10 repelling beads joined by 13 springs

Classical beads a to j move in three dimensions. Each of the springs ab, bc, bd, bh, cd, cj, de, ef, eg, fg, fi, fj, gh has the energy r²/2, and each of the 45 pairs of beads adds 1/r, r being their distance. Springs can cross. Enclose the lowest energy E₀.

Bounds are rounded outwards (lower ones down, upper ones up), the best c down, and energies in other dimensions up. Gaps come from the printed bounds.

For any w > 0, 1/r ≥ m(w) − wr²/2 with m = (3/2)w^(1/3), and equality at w = 1/r³. Giving each pair a weight w leaves Σ m(w) plus a quadratic form in the positions, with the matrix Ω = L − L(w), where L is the springs' graph Laplacian and L(w) that of the weights. So Ω ⪰ 0 proves E₀ ≥ Σ m(w).

Equal weights. The degrees are 1, 4, 3, 3, 3, 4, 3, 2, 1, 2, and det(λ − L) = λ(λ − 1)(λ − 2)²(λ − 4)(λ − 5)(λ² − 6λ + 3)(λ² − 6λ + 6). Its lowest nonzero root, 0.5505, must cover the eigenvalue 10w of L(w), so w = 0.05505 and E₀ ≥ 25.67.

Paths. There are 13, 20, 9, 2, 1 pairs at graph distances D = 1, 2, 3, 4, 5. Try w = c/D³. By Cauchy–Schwarz a pair's r² is at most D times the sum of r² along a shortest path, so it loads each spring there by c/D², shared equally among such paths. The loads, divided by c, are
de: 1 + 4/4 + (8/3)/9 + (2/3)/16 + (1/3)/25 = 2.3513
bh fj: 1 + 4/4 + (13/6)/9 + (2/3)/16 + (1/3)/25 = 2.2957
ab fi: 1 + 3/4 + 3/9 + 1/16 + 1/25 = 2.1858
cj gh: 1 + 3/4 + (19/6)/9 + (2/3)/16 + (1/3)/25 = 2.1569
bc fg: 1 + 3/4 + (13/6)/9 + (2/3)/16 + (1/3)/25 = 2.0457
bd ef: 1 + 3/4 + (4/3)/9 + (2/3)/16 + (1/3)/25 = 1.9531
cd eg: 1 + 2/4 + (1/3)/9 = 1.537
Loads up to 1 keep Ω ⪰ 0, so c ≈ 0.4253. The unrounded c gives m ≈ 1.1280, 0.5640, 0.3760, 0.2820, 0.2256 and E₀ ≥ 30.11. Testing Ω directly allows c = 0.5204, for 32.21.

Free weights. E is convex in the Gram matrix of the beads, so its minimum in 9 dimensions is easy to find, and its unrounded distances give the best w, here rounded down.
pairs | D | r | w | m
ab fi | 1 | 1.333 | 0.422 | 1.1251
bc fg | 1 | 1.339 | 0.416 | 1.1198
bd ef | 1 | 1.222 | 0.547 | 1.2267
bh fj | 1 | 1.426 | 0.344 | 1.0510
cd eg | 1 | 1.108 | 0.734 | 1.3531
cj gh | 1 | 1.382 | 0.378 | 1.0846
de | 1 | 1.400 | 0.364 | 1.0710
ac gi | 2 | 2.428 | 0.0698 | 0.6176
ad ei | 2 | 2.408 | 0.0716 | 0.6229
ah ij | 2 | 2.396 | 0.0726 | 0.6258
be df | 2 | 2.296 | 0.0826 | 0.6533
bg cf | 2 | 2.348 | 0.0772 | 0.6387
bj fh | 2 | 2.523 | 0.0622 | 0.5943
ce dg | 2 | 2.006 | 0.123 | 0.7460
ch gj | 2 | 2.186 | 0.0957 | 0.6861
dh ej | 2 | 1.850 | 0.157 | 0.8092
dj eh | 2 | 1.963 | 0.132 | 0.7637
ae di | 3 | 3.593 | 0.0215 | 0.4171
ag ci | 3 | 3.587 | 0.0216 | 0.4177
aj hi | 3 | 3.735 | 0.0191 | 0.4010
bf | 3 | 2.993 | 0.0373 | 0.5012
cg | 3 | 2.376 | 0.0745 | 0.6312
hj | 3 | 2.720 | 0.0497 | 0.5515
af bi | 4 | 4.320 | 0.0124 | 0.3472
ai | 5 | 5.643 | 0.00556 | 0.2657
Ω has the diagonal 0.284, 1.999, 1.01, 0.767, 0.767, 1.999, 1.01, 0.69, 0.284, 0.69, and exact elimination finds only the positive pivots 0.284, 0.822, 0.756, 0.368, 0.06, 0.762, 0.118, 0.002, 0.004. So E₀ ≥ 33.622. Weights of 14 digits (0.02 s) give 33.643560, and with the best of 150 descents in 3D,
33.643560 ≤ E₀ ≤ 33.643561.

Relative to the upper bound, the gap is 24% with equal weights, 11% with paths, 4.3% with the best c and under 0.0001% with free weights. The relaxed optimum spans 3 dimensions (numerically), with Σx² = 23.0, 4.89, 1.54 along its principal axes. The best energies found in 1D (42.2479) and in 2D (34.0094) obey the same bound.